The vorticity at which a superconducting ring nucleates in a uniform field

The linearized Ginzburg–Landau operator H = (−i∇ − A)² acts on the continuum ring 2/3 < r < 1, with ∂ψ/∂r = 0 at r = 2/3 and ∂ψ/∂r = −2ψ at r = 1. The field is B = 4, in the hole too, so A_φ = 2r. Which angular factor e^(imφ) has the lowest level E, and what is E?

Bounds are rounded outwards (lower ones down, upper ones up). Gaps come from the printed numbers.

The enclosed flux is Φ = 2r² quanta, and sector m has the potential (m − Φ)²/r². Since 8/9 ≤ Φ ≤ 2, any m < 0 or m > 2 has a higher potential everywhere than the nearer of those two, and can't be lowest. Put r = 2/3 + (1/3)x and call the radial function f(x). For f > 0 obeying the boundary conditions, a sector's lowest level lies within the range of Hf/f (Barta). When its numerator and denominator are expanded in x^j(1 − x)^(n − j), with n the larger degree, Hf/f is a weighted mean of the ratios of their coefficients. Numerical solutions suggest separating the sectors at 6.5.

m = 1: Hf = [−(324 + 324x + 81x²)f″ − (162 + 81x)f′ + (1 − 16x + 60x² + 32x³ + 4x⁴)f]/(36 + 36x + 9x²), with f′(1) = −(2/3)f(1) and f′(0) = 0.
  f = 29 − 10x² + 2x³, f′ = −20x + 6x²,
  Hf/f = (6509 + 5368x + 110x² − 368x³ − 516x⁴ − 200x⁵ + 24x⁶ + 8x⁷)/(1044 + 1044x − 99x² − 288x³ − 18x⁴ + 18x⁵).
The ratios are 6509/1044 ≈ 6.23, 50931/8352 ≈ 6.10, 169007/28089 ≈ 6.02, 308517/51417 ≈ 6.00, 334287/55260 ≈ 6.05, 214353/34830 ≈ 6.15, 74925/11907 ≈ 6.29, 10935/1701 ≈ 6.43, all below 6.5.

m = 0: Hf = [−(162 + 81x)f″ − 81f′ + (32 + 48x + 24x² + 4x³)f]/(18 + 9x).
  f = 17 − 7x² + 2x³, f′ = −14x + 6x²,
  Hf/f = (2812 + 1140x − 1274x² − 204x³ − 72x⁴ + 20x⁵ + 8x⁶)/(306 + 153x − 126x² − 27x³ + 18x⁴).
The ratios are 2812/306 ≈ 9.19, 18012/1989 ≈ 9.06, 46606/5229 ≈ 8.91, 62340/7119 ≈ 8.76, 45252/5301 ≈ 8.54, 16740/2052 ≈ 8.16, 2430/324 ≈ 7.50, all above 6.5.

m = 2: Hf = [−(324 + 324x + 81x²)f″ − (162 + 81x)f′ + (100 − 160x + 24x² + 32x³ + 4x⁴)f]/(36 + 36x + 9x²).
  f = 149 − 34x² − 10x³ + 6x⁴, f′ = −68x − 30x² + 24x³,
  Hf/f = (36932 + 28648x + 12164x² − 10718x³ − 5796x⁴ − 2288x⁵ − 312x⁶ + 152x⁷ + 24x⁸)/(5364 + 5364x + 117x² − 1584x³ − 450x⁴ + 126x⁵ + 54x⁶).
The ratios are 36932/5364 ≈ 6.89, 324104/48276 ≈ 6.71, 1246796/187857 ≈ 6.64, 2732066/412146 ≈ 6.63, 3710994/556605 ≈ 6.67, 3181500/472950 ≈ 6.73, 1669032/246483 ≈ 6.77, 484866/71928 ≈ 6.74, 58806/8991 ≈ 6.54, all above 6.5.

So the ground state has m = 1. Polynomials fitted to flatten Hf/f about the numerical energies, checked exactly, for it and for m = 2, which lies about 0.551 higher:
degree | E ≥ | E ≤ | m = 2 level ≥ | ≤ | E's gap/splitting | seconds
3 | 6.07 | 6.35 | 6.3 | 7.7 | 0.51 | 0.01
4 | 6.118 | 6.185 | 6.63 | 6.78 | 0.12 | 0.02
6 | 6.15005 | 6.15059 | 6.7001 | 6.7018 | 9.8e-4 | 0.02
8 | 6.1503222 | 6.1503244 | 6.700882 | 6.700934 | 4.0e-6 | 0.03

The candidate sectors' lowest levels are about 8.629 (m = 0), 6.150 (m = 1) and 6.701 (m = 2).

The lowest sector as B is scaled:
factor | m | lower | upper
0.3 | 0 | 6.1083 | 6.1084
0.55 | 1 | 6.0160 | 6.0161
0.85 | 1 | 5.9812 | 5.9813
1 | 1 | 6.1503 | 6.1504
1.1 | 1 | 6.3319 | 6.3320
So E is lower at factor 0.55 than at 0.3, although the field is stronger.